A Delsarte–Yudin test of a cyclic code of length 7 and dimension 7 over GF(2) as a ground state of 1/r on S⁶

N = 128 classical particles lie on the unit sphere in ℝ⁷, and r is the chord between two. The energy E sums 1/r over all 8128 pairs, and E₀ is its minimum. The candidate is the sequences of length 7 over GF(2) that obey the linear recurrence with characteristic polynomial z⁷ + 1, with each symbol replaced by ±1 and the whole vector normalized.

Bounds are rounded outwards (lower ones down, upper ones up). Unlike other decimals, differences from a bound (also as percentages) use its printed value.

Words that differ in w places have the inner product 1 − (2/7)w. The code is linear, and listing it gives each word's partners as 7 at w = 1, 21 at w = 2, 35 at w = 3, 35 at w = 4, 21 at w = 5, 7 at w = 6, 1 at w = 7.

With t = x·y = 1 − r²/2, a pair has f(t) = 1/(2 − 2t)^(1/2). The zonal polynomials of S⁶ are P₁ = t, P₂ = (7t² − 1)/6, P₃ = (3t³ − t)/2, P₄ = (33t⁴ − 18t² + 1)/16, P₅ = (143t⁵ − 110t³ + 15t)/48, P₆ = (143t⁶ − 143t⁴ + 33t² − 1)/32, P₇ = (221t⁷ − 273t⁵ + 91t³ − 7t)/32, … Decimals are calculated from unrounded values, and then rounded.
t | partners n | f | P₂ | P₃ | P₄ | P₅
−1 | 1 | 0.5 | 1 | −1 | 1 | −1
−5/7 | 7 | 0.5400617 | 3/7 | −65/343 | 61/2401 | 975/16807
−3/7 | 21 | 0.591608 | 1/21 | 33/343 | −179/2401 | 57/16807
−1/7 | 35 | 0.6614378 | −1/7 | 23/343 | 97/2401 | −641/16807
1/7 | 35 | 0.7637626 | −1/7 | −23/343 | 97/2401 | 641/16807
3/7 | 21 | 0.9354143 | 1/21 | −33/343 | −179/2401 | −57/16807
5/7 | 7 | 1.322876 | 3/7 | 65/343 | 61/2401 | −975/16807
So E/N = ½ Σ n f = 47.74502. The candidate's structure factors S_k = 1 + Σ n P_k are S₁ = 0, S₂ = 0, S₃ = 0, S₄ = 704/343, S₅ = 0, S₆ = 26624/16807, S₇ = 0, so it's a 3-design. Any configuration's S_k are sums of squares, and for h = Σ c_k P_k,
2E/N = 128c₀ − h(1) + Σ n (f − h) + Σ_(k≥1) c_k S_k.
A bound needs h ≤ f and c₁, c₂, … ≥ 0.

In an ideal 6-design, the 127 partners would have Σt = −1, Σt² = 121/7, Σt³ = −1, Σt⁴ = 107/21, Σt⁵ = −1, Σt⁶ = 409/231. Radau quadrature puts them at −1 and the roots of 297t³ + 45t² − 81t − 5, that is at −1, −0.5749, −0.0605, 0.4839, with weights 0.42, 24.62, 65.71, 36.26. Let h touch f nearby. The divided differences of f at −1, −1/2, −1/2, 0, 0, 1/2, 1/2 start, order by order, with 0.5, 0.1547005, 0.0754991, 0.05862677, 0.04928296, 0.07946178, 0.1357329.
Newton's products expand as
t + 1 = 1 + P₁
(t + 1)(t + 1/2) = 9/14 + (3/2) P₁ + (6/7) P₂
(t + 1)(t + 1/2)² = 15/28 + (19/12) P₁ + (12/7) P₂ + (2/3) P₃
(t + 1)(t + 1/2)²t = 19/84 + (11/12) P₁ + (237/154) P₂ + (4/3) P₃ + (16/33) P₄
(t + 1)(t + 1/2)²t² = 11/84 + (25/44) P₁ + (177/154) P₂ + (35/26) P₃ + (32/33) P₄ + (48/143) P₅
(t + 1)(t + 1/2)²t²(t − 1/2) = 29/1848 + (9/88) P₁ + (1119/4004) P₂ + (27/52) P₃ + (20/33) P₄ + (72/143) P₅ + (32/143) P₆
So h = 0.7583259 + 0.4649815 P₁ + 0.3703239 P₂ + 0.2822396 P₃ + 0.183211 P₄ + 0.09501351 P₅ + 0.03037379 P₆. The slack f − h = (t + 1)(t + 1/2)²t²(t − 1/2)² f⁽⁷⁾(ξ)/5040 is nonnegative, like every derivative of f. Hence E₀/N ≥ (128c₀ − h(1))/2 ≈ (128 × 0.7583259 − 2.184469)/2, and
47.440 ≤ E₀/N ≤ 47.746.

These bounds differ by 0.306, which is 48% of the 0.636 saved over random positions. Of the slack, 0.9% comes from t = −5/7, 0.1% from t = −3/7, 0.6% from t = −1/7, 1.0% from t = 1/7, 0.8% from t = 3/7, 26.9% from t = 5/7, 61.8% from S₄ and 7.9% from S₆. The candidate is not a ground state: numerical descent reaches a verified E/N ≤ 47.458, which is below the candidate's E/N by 0.287, or 94% of the gap. So 47.440 ≤ E₀/N ≤ 47.458.

Lower degrees give 44.7 (degree 1, contacts at −0.008), 46.1 (degree 2, contacts at −1, 0.129), 47.14 (degree 3, contacts at −0.394, 0.344), 47.33 (degree 4, contacts at −1, −0.27, 0.411) and 47.43 (degree 5, contacts at −0.618, −0.085, 0.477).